Delsarte–Yudin and Cohn–Woo three-point bounds for 17 axes on ℝP⁸ with the Coulomb repulsion 1/r

N = 17 undirected axes in ℝ⁹ act as classical particles. Two at an angle θ have the distance r = sin θ. The energy E sums 1/r over all 136 pairs, and E₀ is its minimum.

Bounds are rounded outwards (lower ones down, upper ones up). The percentages that pairs and triples leave or close come from the printed bounds.

With t = cos²θ, a pair has f(t) = 1/(1 − t)^(1/2). The zonal polynomials of ℝP⁸ are P₁ = (9t − 1)/8, P₂ = (143t² − 66t + 3)/80, P₃ = (221t³ − 195t² + 39t − 1)/64, P₄ = (969t⁴ − 1292t³ + 510t² − 60t + 1)/128, … By the addition theorem, each structure factor S_k = 1 + (2/17) Σ_pairs P_k(t) is a sum of squares. For h = Σ c_k P_k,
E = 144.5 c₀ − 8.5 h(1) + Σ_pairs (f − h) + 8.5 Σ_(k≥1) c_k S_k,
so E₀ ≥ 144.5 c₀ − 8.5 h(1) if h ≤ f and c₁, c₂, … ≥ 0.

Where should h touch f? The uniform moments are ⟨t^j⟩ = 1/9, 1/33, … If S₁ to S_m vanished, a particle's 16 partners would have Σ t^j = 17⟨t^j⟩ − 1 = 8/9, −16/33, … up to j = m. Rule m, the Gauss or Radau quadrature for these sums, puts w partners at each root t of a polynomial. As f's derivatives are nonnegative, its Hermite interpolant there is an h ≤ f. Each has c_k ≥ 0, and proves E₀ ≥ 8.5 Σ w f. The last column is the rule's own 1 + Σ w P_(m+1)(t), which no real configuration can make negative. All entries are calculated from the unrounded t and w.
m | polynomial | t (w) | f(t) | lower bound | S_(m+1)
1 | 18t − 1 | 1/18 (16) | 1.029 | 139.9428 | 0.95
At m = 2, the rule has a root outside (0, 1). Rule 1 has S₃ = 1.2, S₄ = 0.88, S₅ = 1.1, S₆ = 0.96, S₇ = 1.0, and nothing negative up to k = 12, so by duality those degrees add nothing.

The tangent at t = 0.05 is, to 6 decimals,
h = 1.025978 + 0.539989(t − 0.05)
= 0.998979 + 0.539989t
= 1.058978 + 0.47999 P₁.
Here f − h = (t − 0.05)² f⁽²⁾(ξ)/2 ≥ 0, h(1) = 1.538968 and E₀ ≥ 139.941.

Rule 1 needs equiangular axes with Σ_z (x·z)(z·y) = (17/9) x·y. Among the 15 triangles on a pair, positive minus negative products of cosines would number (−1/9)/√t = −0.4714, so 7.2643 would be positive, which isn't an integer. About one particle, each of its partners would see others at azimuthal cosines 0.191 (×7.264), −0.308 (×7.736), so (from the unrounded values) their structure factors on S⁷ would start 0, 0, 1.18, 0.91, 1.05, 1.19.

For three distinct particles x, y, z let u = x·y, v = x·z, p = y·z − uv and q = (1 − u²)(1 − v²). The zonal polynomials of the azimuths about x become Q₀ = 1, Q₁ = p, Q₂ = (8p² − q)/7, Q₃ = (10p³ − 3pq)/7, Q₄ = (40p⁴ − 20p²q + q²)/21, Q₅ = (56p⁵ − 40p³q + 5pq²)/21, … Averaged over triples, for i, j of the parity of k, M_k[i, j] = 15⟨u^i v^j Q_k⟩ + ⟨u^(i+j) (1 − u²)^k⟩ is positive semidefinite, by the same addition theorem, and the Gram determinant requires q ≥ p². A semidefinite program adds this up to total degree D, and interval arithmetic verifies its bound (D = 20 lost precision and is left out).
D | moments | nearest shells t (w) with w > 0.06, uncertified | lower bound | seconds
8 | 14 | 0.06 (16) | no gain | 0.2
12 | 33 | 0.06 (16) | no gain | 0.7
16 | 63 | 0.06 (16) | no gain | 1.9

The best of 1000 numerical descents has, numerically, 10 kinds of site, with t from 0.004 to 0.088. Its verified energy gives 139.9428 ≤ E₀ ≤ 139.9697. Random positions average 146.035, so the correlation energy (the amount that the upper bound saves) is 6.065. Pairs alone leave 0.44% of the correlation energy. Triples close 0% of that at D = 8, 0% at D = 12 and 0% at D = 16, leaving 0.44%.